Spectral gap of a quantum graph with seven vertices and 13 wires

The wires are AD, DF of length 1; AC, BE, BG, DE, EF, FG of length 2; CE of length 3; AB, BC, DG, EG of length 4. The Hamiltonian is −d²/dx², with ψ continuous and outgoing slopes that add up to zero at each vertex, so λ₁ = 0. Bound the gap λ₂. Which wire's length matters most?

Bounds are rounded outwards (lower ones down, upper ones up). Percentages and ratios come from the printed bounds.

No single cut disconnects the graph, so rearrangement compares it with a ring of the same length 33: λ₂ ≥ 4π²/1089 ≥ 0.0362.

From above, take ψ linear on each wire, with A = 5, B = 3, C = 12, D = −3, E = −2, F = −6, G = −9.

wire | ℓ | ∫ψ′² | ∫ψ | ∫ψ²
AB | 4 | 1 | 16 | 196/3
AC | 2 | 49/2 | 17 | 458/3
AD | 1 | 64 | 1 | 19/3
BC | 4 | 81/4 | 30 | 252
BE | 2 | 25/2 | 1 | 14/3
BG | 2 | 72 | −6 | 42
CE | 3 | 196/3 | 15 | 124
DE | 2 | 1/2 | −5 | 38/3
DF | 1 | 9 | −9/2 | 21
DG | 4 | 9 | −24 | 156
EF | 2 | 8 | −8 | 104/3
EG | 4 | 49/4 | −22 | 412/3
FG | 2 | 9/2 | −15 | 114
all | 33 | 1817/6 | −9/2 | 3368/3

With its mean removed, λ₂ ≤ (1817/6)/(3368/3 − (−9/2)²/33) = 39974/148111 ≤ 0.2699.

On all such functions, ∫ψ′² − 0.24∫ψ² has the diagonal (1.19, 0.54, 0.3633, 2.11, 1.043, 1.6, 0.54) and the off-diagonals −1.04 for ℓ = 1, −0.58 for ℓ = 2, −0.4533 for ℓ = 3 and −0.41 for ℓ = 4. Of its pivots 1.19, 0.399, −0.852, 2.19, 2.17, 1.06, 0.379, one is negative, so these functions' gap exceeds 0.24. The rest of a general ψ vanishes at the vertices, adds its energy without a cross term, and costs at least π²/16. By Cauchy–Schwarz, 1/λ₂ ≤ 1/0.24 + 16/π², so λ₂ ≥ 0.1727. Dividing the wires into equal elements, the same two arguments give:

length | nodes | lower | upper | width/upper | time
1 | 27 | 0.2133 | 0.2182 | 2.2% | 2 ms
1/2 | 60 | 0.2140 | 0.2153 | 0.60% | 3 ms
1/4 | 126 | 0.21420 | 0.21451 | 0.14% | 9 ms
1/8 | 258 | 0.214247 | 0.214321 | 0.035% | 50 ms

On a wire of length ℓ, a solution of energy k² is fixed by its end values, which allows an exact count. The number of levels below k² is Σ⌊kℓ/π⌋ plus the number of negative Gaussian pivots of the vertex matrix with diagonal Σ cot kℓ and off-diagonals −1/sin kℓ.

Here every kℓ is below π, so only the pivots count.

k | pivots, A to G | count
0.46288 | 2.47, 0.489, −5.01, 4.07, 3.93, 2.04, 0.00015 | 1
0.46289 | 2.47, 0.489, −5.02, 4.07, 3.93, 2.04, −0.00032 | 2

The count alone gives 0.2142578 ≤ λ₂ ≤ 0.2142672, and its lower bound is 5.9 times the first one.

Shortening a wire cannot lower λ₂. Here each in turn loses a length of 1/2.

wire | trial ψ at its vertices | new λ₂ ≥ | new λ₂ ≤ | change of midpoint
CE | 12, −2 | 0.22355 | 0.22356 | +4.3%
BG | 3, −9 | 0.22780 | 0.22781 | +6.3%
BC | 3, 12 | 0.22497 | 0.22498 | +5.0%
AD | 5, −3 | 0.23327 | 0.23328 | +8.9%
AC | 5, 12 | 0.22279 | 0.22280 | +4.0%
EG | −2, −9 | 0.21967 | 0.21968 | +2.5%
DG | −3, −9 | 0.22047 | 0.22048 | +2.9%
BE | 3, −2 | 0.21670 | 0.21671 | +1.1%
EF | −2, −6 | 0.21660 | 0.21661 | +1.1%
DF | −3, −6 | 0.21764 | 0.21765 | +1.6%
FG | −6, −9 | 0.21877 | 0.21878 | +2.1%
AB | 5, 3 | 0.21664 | 0.21665 | +1.1%
DE | −3, −2 | 0.21487 | 0.21488 | +0.29%

Among these, the largest rise is 8.9%, for AD.